Stretching zero-point energy of ClCCCN

Consider the 4 bonds of ClCCCN, leaving out all other motion: 1 is C–Cl (1.634 Å, a = 1.82 Å⁻¹); 2 is C–C (1.217 Å, a = 1.88 Å⁻¹); 3 is C–C (1.375 Å, a = 1.83 Å⁻¹); 4 is C–N (1.165 Å, a = 2.17 Å⁻¹). With Δrᵢ a bond's extension and aᵢ its Morse parameter, let xᵢ = aᵢΔrᵢ ∈ ℝ, pᵢ = −i∂/∂xᵢ and yᵢ = 1 − exp(−xᵢ). Wilson's kinetic matrix and B3LYP/def2-SVP force constants, rounded and without couplings under 0.4%, give symmetric matrices g and f. In cm⁻¹, H = p·gp + y·fy, with

p·gp = 6.25p₁² + 9.93p₂² + 9.41p₃² + 12.3p₄² − 9.6p₁p₂ − 9.7p₂p₃ − 11p₃p₄,
y·fy = 42300y₁² + 118000y₂² + 58500y₃² + 102000y₄² + 5500y₁y₂ − 1300y₁y₃ + 1000y₁y₄ + 9300y₂y₃ − 5000y₂y₄ + 8500y₃y₄.

Bound its lowest eigenvalue E. All claims are about this model, not about experiment.

Bounds, including any figure marked "at least", are rounded outwards (lower ones down, upper ones up); within lower bounds, ε and d·η/2 are rounded up. The percentages below come from the printed numbers.

Uncoupled, each bond would be a Morse oscillator with energy √(gᵢᵢfᵢᵢ) − gᵢᵢ/4, in all 512.612 + 1079.987 + 739.594 + 1117.014 = 3449.207. Since |2gᵢⱼpᵢpⱼ| ≤ ε(gᵢᵢpᵢ² + gⱼⱼpⱼ²) for ε = |gᵢⱼ|/√(gᵢᵢgⱼⱼ), and likewise for f, paying for the cross terms leaves the shares (0.39, −0.112, −0.014, 0.488) of the gᵢᵢ and (0.939, 0.882, 0.874, 0.913) of the fᵢᵢ. With a share that is negative, this way of separating the bonds gives no useful bound.

Completing a square with any vector field F(x) gives p·gp ≥ div F − F·g⁻¹F. Take F = N(y − η) for a matrix N with diagonal d, so that div F = Σdᵢ(1 − yᵢ), and put η = f⁻¹d/2. What remains is a quadratic form, and

E ≥ tr N − d·η/2 whenever f − Nᵀg⁻¹N ⪰ 0.

For N = diag(175.9, 358.3, 210.5, 669.6) that matrix has the pivots 31000, 66600, 38300, 50.4, and E ≥ 1414.3 − 1.69. The choice N = √(gf) makes the matrix vanish. Its trace is half the sum of the harmonic frequencies 550.7, 1133.8, 2266.8, 2400.9, which before their rounding is at least 3176.14. It has d = (443.25, 1016.04, 631.00, 1085.85) and η = (0.00498, 0.00411, 0.00474, 0.00520), whose unrounded values give d·η/2 ≤ 7.52.

From above, take the product of exp(−bᵢ(1 − mᵢ)xᵢ + bᵢyᵢ), with b = (82.27, 109, 78.85, 91.06) and means ⟨y⟩ = m = (0.00582, 0.00434, 0.00567, 0.00533). Its energy is 1720.35 (kinetic) + 1720.46 (variances) + 8.93 (m·fm). Ritz's method multiplies it by polynomials in y. Each distance below is to the best opposite bound, 3168.62 or 3169.23, relative to the anharmonic correction 7.52.

method | bound | distance | time
N diagonal | ≥ 1412.61 | 23400% | 30 ms
N on bonds that meet (10 entries) | ≥ 2982.7 | 2480% | 20 ms
N full (16 entries) | ≥ 3168.62 | 8.1% | 7 ms
degree 0 (1 function) | ≤ 3449.8 | 3740% | 20 ms
degree 2 (15 functions) | ≤ 3224.8 | 747% | 30 ms
degree 4 (70 functions) | ≤ 3183.4 | 197% | 30 ms
degree 6 (210 functions) | ≤ 3173.2 | 61% | 40 ms
degree 8 (495 functions) | ≤ 3170.4 | 24% | 40 ms
degree 12 (1820 functions) | ≤ 3169.32 | 9.3% | 90 ms
degree 16 (4845 functions) | ≤ 3169.23 | 8.1% | 200 ms

So 3168.62 ≤ E ≤ 3169.23 for ClCCCN, and the uncoupled value is too high by at least 270.

Forcing some entries of N to zero, and maximizing its trace again, shows what the 5 kinds of pair with the largest |NᵢⱼNⱼᵢ| are worth; the loss is the fall in the lower bound. Couplings are relative to the geometric mean of the diagonal, and the correlation of the y's is the Ritz state's.

pairs | bonds | in g | in f | correlation | loss
(2,3) | C–C, C–C | −0.502 | 0.056 | −0.335 | 410
(3,4) | C–C, C–N | −0.511 | 0.055 | −0.321 | 420
(1,2) | C–Cl, C–C | −0.609 | 0.039 | −0.367 | 480
(1,3) | C–Cl, C–C | 0 | −0.013 | −0.092 | 90
(2,4) | C–C, C–N | 0 | −0.023 | −0.008 | 40

Gaps and ratios use the printed bounds unless stated. Intermediate decimals and uncertified values are each rounded from full precision. The final lower bound is that of the full N, kept to eight decimals.